The curvature of the energy in N for hard-core bosons on a triangle with a tail

The bonds ⟨ij⟩ are 1–2, 1–3, 2–3, 3–4. N bosons, at most one to a site, have H = Σ [V nᵢnⱼ − t(bᵢ†bⱼ + bⱼ†bᵢ)]. With E(N) the lowest eigenvalue, is G = E(N + 1) + E(N − 1) − 2E(N) positive?
  (a) N = 2; t = 1; V = 3
  (b) N = 2; t = 2 on 1–2, 3–4 and 1 elsewhere; V = 8 on 3–4 and −2 elsewhere
  (c) N = 2; t = 2 on 1–2, 3–4 and 1 elsewhere; V = 8 on 1–2 and 1 elsewhere

Bounds are rounded outwards (lower ones down, upper ones up). Percentages come from the rounded numbers as printed.

(a) Take N = 1. No off-diagonal element is positive, so by Perron–Frobenius some ground state is nonnegative and has every symmetry. Up to the site permutation (1 2), the amplitudes (with their weights) are ψ₁ on 1000 (2), ψ₂ on 0010 (1), ψ₃ on 0001 (1). The weight w counts the configurations that share an amplitude. H is symmetric for the squared norm Σ wψ², and ⟨H⟩ = Σ wψ(Hψ)/Σ wψ². On the amplitudes, H acts as
  (Hψ)₁ = −ψ₁ − ψ₂
  (Hψ)₂ = −2ψ₁ − ψ₃
  (Hψ)₃ = −ψ₂
For any positive ψ, the lowest level is a weighted average of the entry-by-entry ratios Hψ/ψ, as the overlap of ψ with that nonnegative ground state shows. So the least ratio is a lower bound (Barta), while ⟨H⟩ is an upper bound. ψ = (29, 34, 16) gives Hψ = (−63, −74, −34), with ratios of about −2.17, −2.18, −2.125. The least gives E(1) ≥ −37/17 ≥ −2.1765, and ⟨H⟩ = (−3654 − 2516 − 544)/(1682 + 1156 + 256) = −3357/1547 ≤ −2.1700.

Take N = 2. The amplitudes (with their weights) are ψ₁ on 1100 (1), ψ₂ on 1010 (2), ψ₃ on 1001 (2), ψ₄ on 0011 (1). Now
  (Hψ)₁ = 3ψ₁ − 2ψ₂
  (Hψ)₂ = −ψ₁ + 2ψ₂ − ψ₃
  (Hψ)₃ = −ψ₂ − ψ₃ − ψ₄
  (Hψ)₄ = −2ψ₃ + 3ψ₄
ψ = (3, 7, 23, 10) gives Hψ = (−5, −12, −40, −16), with ratios of about −1.67, −1.71, −1.74, −1.6. The least gives E(2) ≥ −40/23 ≥ −1.7392, and ⟨H⟩ = (−15 − 168 − 1840 − 160)/(9 + 98 + 1058 + 100) = −2183/1265 ≤ −1.7256.

Take N = 3. The amplitudes (with their weights) are ψ₁ on 1110 (1), ψ₂ on 1101 (1), ψ₃ on 1011 (2). Now
  (Hψ)₁ = 9ψ₁ − ψ₂
  (Hψ)₂ = −ψ₁ + 3ψ₂ − 2ψ₃
  (Hψ)₃ = −ψ₂ + 5ψ₃
ψ = (5, 34, 12) gives Hψ = (11, 73, 26), with ratios of about 2.2, 2.15, 2.17. The least gives E(3) ≥ 73/34 ≥ 2.1470, and ⟨H⟩ = (55 + 2482 + 624)/(25 + 1156 + 288) = 3161/1469 ≤ 2.1519.

Hence G ≥ 2.147 − 2.1765 − 2·(−1.7256) = 3.4217 and G ≤ 2.1519 − 2.17 − 2·(−1.7392) = 3.4603, a range of 1.1% of the uncertified numerical value 3.434. So G > 0, and at any chemical potential μ strictly between 0.4509 and 3.8726, E − μN is lower at N = 2 than at 1 or 3.

(b) Take N = 1. Up to the site permutation (1 2), the amplitudes (with their weights) are ψ₁ on 1000 (2), ψ₂ on 0010 (1), ψ₃ on 0001 (1). Now
  (Hψ)₁ = −2ψ₁ − ψ₂
  (Hψ)₂ = −2ψ₁ − 2ψ₃
  (Hψ)₃ = −2ψ₂
ψ = (28, 31, 20) gives Hψ = (−87, −96, −62), with ratios of about −3.11, −3.10, −3.1. The least gives E(1) ≥ −87/28 ≥ −3.1072, and ⟨H⟩ = (−4872 − 2976 − 1240)/(1568 + 961 + 400) = −9088/2929 ≤ −3.1027.

Take N = 2. The amplitudes (with their weights) are ψ₁ on 1100 (1), ψ₂ on 1010 (2), ψ₃ on 1001 (2), ψ₄ on 0011 (1). Now
  (Hψ)₁ = −2ψ₁ − 2ψ₂
  (Hψ)₂ = −ψ₁ − 4ψ₂ − 2ψ₃
  (Hψ)₃ = −2ψ₂ − 2ψ₃ − ψ₄
  (Hψ)₄ = −2ψ₃ + 8ψ₄
ψ = (19, 35, 20, 3) gives Hψ = (−108, −199, −113, −16), with ratios of about −5.68, −5.69, −5.65, −5.33. The least gives E(2) ≥ −199/35 ≥ −5.6858, and ⟨H⟩ = (−2052 − 13930 − 4520 − 48)/(361 + 2450 + 800 + 9) = −2055/362 ≤ −5.6767.

Take N = 3. The amplitudes (with their weights) are ψ₁ on 1110 (1), ψ₂ on 1101 (1), ψ₃ on 1011 (2). Now
  (Hψ)₁ = −6ψ₁ − 2ψ₂
  (Hψ)₂ = −2ψ₁ − 2ψ₂ − 2ψ₃
  (Hψ)₃ = −ψ₂ + 4ψ₃
ψ = (23, 10, 1) gives Hψ = (−158, −68, −6), with ratios of about −6.87, −6.8, −6. The least gives E(3) ≥ −158/23 ≥ −6.8696, and ⟨H⟩ = (−3634 − 680 − 12)/(529 + 100 + 2) = −4326/631 ≤ −6.8557.

Hence G ≥ −6.8696 − 3.1072 − 2·(−5.6767) = 1.3766 and G ≤ −6.8557 − 3.1027 − 2·(−5.6858) = 1.4132, a range of 2.6% of the numerical value 1.395. So G > 0, and at any chemical potential μ strictly between −2.5695 and −1.1929, E − μN is lower at N = 2 than at 1 or 3.

(c) Take N = 1. Up to the site permutation (1 2), the amplitudes (with their weights) are ψ₁ on 1000 (2), ψ₂ on 0010 (1), ψ₃ on 0001 (1). Now
  (Hψ)₁ = −2ψ₁ − ψ₂
  (Hψ)₂ = −2ψ₁ − 2ψ₃
  (Hψ)₃ = −2ψ₂
ψ = (28, 31, 20) gives Hψ = (−87, −96, −62), with ratios of about −3.11, −3.10, −3.1. The least gives E(1) ≥ −87/28 ≥ −3.1072, and ⟨H⟩ = (−4872 − 2976 − 1240)/(1568 + 961 + 400) = −9088/2929 ≤ −3.1027.

Take N = 2. The amplitudes (with their weights) are ψ₁ on 1100 (1), ψ₂ on 1010 (2), ψ₃ on 1001 (2), ψ₄ on 0011 (1). Now
  (Hψ)₁ = 8ψ₁ − 2ψ₂
  (Hψ)₂ = −ψ₁ − ψ₂ − 2ψ₃
  (Hψ)₃ = −2ψ₂ − 2ψ₃ − ψ₄
  (Hψ)₄ = −2ψ₃ + ψ₄
ψ = (5, 28, 38, 16) gives Hψ = (−16, −109, −148, −60), with ratios of about −3.2, −3.89, −3.89, −3.75. The least gives E(2) ≥ −74/19 ≥ −3.8948, and ⟨H⟩ = (−80 − 6104 − 11248 − 960)/(25 + 1568 + 2888 + 256) ≤ −3.8826.

Take N = 3. The amplitudes (with their weights) are ψ₁ on 1110 (1), ψ₂ on 1101 (1), ψ₃ on 1011 (2). Now
  (Hψ)₁ = 10ψ₁ − 2ψ₂
  (Hψ)₂ = −2ψ₁ + 8ψ₂ − 2ψ₃
  (Hψ)₃ = −ψ₂
ψ = (2, 10, 39) gives Hψ = (0, −2, −10), with ratios of about 0, −0.2, −0.26. The least gives E(3) ≥ −10/39 ≥ −0.2565, and ⟨H⟩ = (−20 − 780)/(4 + 100 + 3042) = −400/1573 ≤ −0.2542.

Hence G ≥ −0.2565 − 3.1072 − 2·(−3.8826) = 4.4015 and G ≤ −0.2542 − 3.1027 − 2·(−3.8948) = 4.4327, a range of 0.71% of the numerical value 4.409. So G > 0, and at any chemical potential μ strictly between −0.7754 and 3.6261, E − μN is lower at N = 2 than at 1 or 3.